Nucleation of superconductivity at a surface in a stepped magnetic field

The linearized Ginzburg–Landau operator H = −∂²/∂x² + (−i∂/∂y − A(x))² + V(x) acts in the continuum half-plane, with ∂ψ/∂x = 0 at x = 0. The field B = A′ is 0 for 0 < x < 1.5 and 1 for x > 1.5, and A(0) = 0. V is 0.5 for 0 < x < 1.5, and otherwise 0. Enclose E, the bottom of the spectrum.

Bounds are rounded outwards (lower ones down, upper ones up), and the least values of G and the parabolas' minima are rounded down. Gaps come from the printed numbers.

Here A = 0 and x − 1.5 in turn. For ψ = e^(iky)f(x), the potential for f is (A − k)² + V, with lowest level E(k).

From above, take f = 49 − 4x² on 0 < x < 3.5, and 0 elsewhere.
x | ∫f² | ∫f′² | ∫Af² | ∫A²f²
0 to 1.5 | 15924/5 | 72 | 0 | 0
1.5 to 3.5 | 19456/15 | 2528/3 | 10816/15 | 64768/105
The best k is ⟨A⟩ ≈ 0.1609, with energy 0.2041 + 0.1376 − 0.0259 + 0.3553 (the last from V), so E ≤ 0.672.

At k = 0.2, for any continuous F, expanding ∫(f′ + Ff)² ≥ 0 bounds E(k) by the least of G = F′ − F² + (A − 0.2)² + V.
x | F | G | least
0 to 0.25 | 0.08x | 0.62 − 0.0064x² | 0.619
0.25 to 0.5 | 0.08x | 0.62 − 0.0064x² | 0.618
0.5 to 0.75 | 0.08x | 0.62 − 0.0064x² | 0.616
0.75 to 1 | 0.08x | 0.62 − 0.0064x² | 0.613
1 to 1.25 | 0.08x | 0.62 − 0.0064x² | 0.610
1.25 to 1.5 | −0.05 + 0.12x | 0.6575 + 0.012x − 0.0144x² | 0.643
1.5 to 1.75 | −0.95 + 0.72x | 2.7075 − 2.032x + 0.4816x² | 0.626
1.75 to 2 | −1.09 + 0.8x | 2.5019 − 1.656x + 0.36x² | 0.629
2 to 2.25 | −1.17 + 0.84x | 2.3611 − 1.4344x + 0.2944x² | 0.624
2.25 to 2.5 | −1.17 + 0.84x | 2.3611 − 1.4344x + 0.2944x² | 0.613
above 2.5 | −1.32 + 0.9x | 2.0476 − 1.024x + 0.19x² | 0.667
The boundary term has the right sign, as F(0) = 0 ≥ 0, so E(0.2) ≥ 0.610, against an uncertified estimate of 0.635.

Outside −2.5 ≤ k ≤ 2.5, |A − k| ≥ 2.5 for 0 ≤ x ≤ 1.5. Any zero of A − k then has 2.5 magnetic lengths of uniform field on each side. Cut out with Neumann ends, that oscillator starts above 0.98|B|, and the potential is higher everywhere else, so E(k) ≥ 0.98. In between, E(k) − k² is a minimum of functions linear in k, so it's concave and lies above its chords. Fine step potentials bound E(k) at each node:
k | E(k) ≥ | parabola below E back to the last node (rounded) | its minimum
−2.5 | 7.180 | – | –
0.1 | 0.639 | k² − 0.1158k + 0.6406 | 0.637 at 0.06
0.2 | 0.635 | k² − 0.3400k + 0.6630 | 0.634 at 0.17
0.4 | 0.667 | k² − 0.4400k + 0.6830 | 0.634 at 0.22
1 | 0.902 | k² − 1.0083k + 0.9103 | 0.656 at 0.50
1.7 | 0.993 | k² − 2.5700k + 2.4720 | 0.820 at 1.29
2.5 | 0.999 | k² − 4.19250k + 5.23025 | 0.835 at 2.10
The weakest stretch, 0.1 to 0.2, gives E ≥ 0.634.

Finite elements at k = 0.178 give E ≤ 0.634915. Adding nodes where the bound is weakest, with each E(k) bounded to five places:
nodes | weakest k | lower | gap/max abs(B) | seconds
2 | 0.62 | −2.6 | 3.2 | 0.5
4 | 1.72 | 0.38 | 0.25 | 0.9
7 | 0.17 | 0.63437 | 5.5e-4 | 1
10 | 0.18 | 0.634883 | 3.2e-5 | 2
With 10 nodes, the parabolas stay above the unrounded upper bound outside [0.17, 0.2], so any minimizing k lies there.

At k = 0.178, ⟨x⟩ ≈ 1.15, ⟨(A − k)²⟩ ≈ 0.128 and E″ ≈ 1.4, and the regions hold 0.6820 and 0.3180 of the state (uncertified). The band dips at least 0.365 below the bulk Landau level 1.